The order of the levels of a donor with a Gaussian central cell

In the continuum in three dimensions, H = −½∇² + V(r) in atomic units, with V(r) = −1/r − 0.5e^(−4r²). A level's label starts with its number of radial nodes plus ℓ + 1. In what order do the lowest levels come, and how short a proof does each step have?

Bounds are rounded outwards (lower ones down, upper ones up), and each staircase's heights away from the curve that it bounds, sometimes with an extra margin. Gaps between levels come from the printed numbers.

At a fixed energy ε, w = √r times the radial function obeys w″ = Qw in the variable ln r, with Q = (ℓ + ½)² + 2r²(V − ε). By Sturm's theorem its zeros count the sector's levels below ε, and raising Q can only remove zeros. So a staircase above Q can prove that one level is below ε, and a staircase below Q that the next is above. The table lists consecutive levels from a validated integration, with the running number of states, not counting spin. It then gives the gap to the next level, between the middles of their intervals and relative to the lower one's binding energy, a separating ε, and the fewest steps found for the two staircases, with at most 60 each and round radii.

level | E between | states | gap | ε | steps
1s | −0.5437 and −0.5436 | 1 | 76% | −0.25 | 5 + 4
2s | −0.12979 and −0.12978 | 2 | 3.5% | – | none found
2p | −0.12522 and −0.12521 | 5 | 55% | −0.1 | 8 + 5
3s | −0.05694 and −0.05693 | 6 | 2.3% | – | none found
3p | −0.0556302 and −0.0556301 | 9 | 0.13% | – | none found
3d | −0.0555559 and −0.0555558 | 14 | 43% | −0.048 | 8 + 8
4s | −0.031827 and −0.031826 | 15 | 1.7% | – | none found
4p | −0.0312830 and −0.0312829 | 18 | 0.10% | – | none found
4d | −0.0312502 and −0.0312501 | 23 | – | – | –

On a step of height ±k², let a be k times its length in ln r. Then y = w′/w becomes k(y + k tanh a)/(k + y tanh a) for +k², and k(y − k tan a)/(k + y tan a) for −k². A finite first step starts w at y = k, and the last step adds a zero if it's entered with y < −k. A wall is an infinitely high step, which starts w at zero or ends the count. Each row gives the radius where a step ends, its height (proved in interval arithmetic), a, the new y and the zeros so far. The proof itself uses unrounded a and y.

For 1s < −0.25, Q = 0.25 − 2r + 0.5r² − r²e^(−4r²), and a staircase above Q must give at least one zero:
r | height | a | y | zeros
0.37 | 0.26 | – | 0.5099 | 0
0.86 | −0.5 | 0.5964 | 0.02006 | 0
3.1 | −1.13 | 1.363 | −4.610 | 0
6.1 | 6.66 | 1.747 | 3.204 | 1
∞ | wall | – | – | 1

For 2s > −0.25, Q = 0.25 − 2r + 0.5r² − r²e^(−4r²), and a staircase below Q must give at most one zero:
r | height | a | y | zeros
0.097 | 0.05 | – | 0.2236 | 0
0.38 | −0.52 | 0.9846 | −0.5879 | 0
4.9 | −1.76 | 3.392 | −1.046 | 1
∞ | 2.45 | – | k ≈ 1.565 | 1

For 2p < −0.1, Q = 2.25 − 2r + 0.2r² − r²e^(−4r²), and a staircase above Q must give at least one zero:
r | height | a | y | zeros
0.98 | 2.26 | – | 1.503 | 0
1.7 | 0.47 | 0.3776 | 0.9775 | 0
2.4 | −0.57 | 0.2603 | 0.5773 | 0
3.2 | −1.39 | 0.3392 | 0.1376 | 0
6.8 | −2.1 | 1.092 | −2.245 | 0
9.2 | 0.78 | 0.2670 | −5.981 | 0
15.5 | 19.31 | 2.292 | 5.023 | 1
∞ | wall | – | – | 1

For 3s > −0.1, Q = 0.25 − 2r + 0.2r² − r²e^(−4r²), and a staircase below Q must give at most two zeros:
r | height | a | y | zeros
0.096 | 0.05 | – | 0.2236 | 0
0.3 | −0.4 | 0.7206 | −0.2532 | 0
0.71 | −1.14 | 0.9198 | −2.403 | 0
11 | −4.76 | 5.979 | −1.276 | 2
∞ | 2.44 | – | k ≈ 1.562 | 2

For 3d < −0.048, Q = 6.25 − 2r + 0.096r² − r²e^(−4r²), and a staircase above Q must give at least one zero:
r | height | a | y | zeros
3.4 | 6.26 | – | 2.502 | 0
5.4 | 0.56 | 0.3462 | 1.302 | 0
7.3 | −1.75 | 0.3988 | 0.5262 | 0
13.5 | −3.23 | 1.105 | −1.927 | 0
16.5 | −0.61 | 0.1567 | −3.360 | 0
20.5 | 5.6 | 0.5137 | −6.818 | 0
31 | 36.51 | 2.499 | 7.567 | 1
∞ | wall | – | – | 1

For 4s > −0.048, Q = 0.25 − 2r + 0.096r² − r²e^(−4r²), and a staircase below Q must give at most three zeros:
r | height | a | y | zeros
0.07 | 0.1 | – | 0.3162 | 0
0.2 | −0.2 | 0.4695 | 0.06575 | 0
0.43 | −0.7 | 0.6404 | −0.5269 | 0
0.81 | −1.4 | 0.7493 | −2.778 | 0
3 | −4.9 | 2.898 | −1.700 | 1
18 | −10.2 | 5.722 | 0.2294 | 3
22 | −4.7 | 0.4350 | −0.7417 | 3
∞ | 2.7 | – | k ≈ 1.643 | 3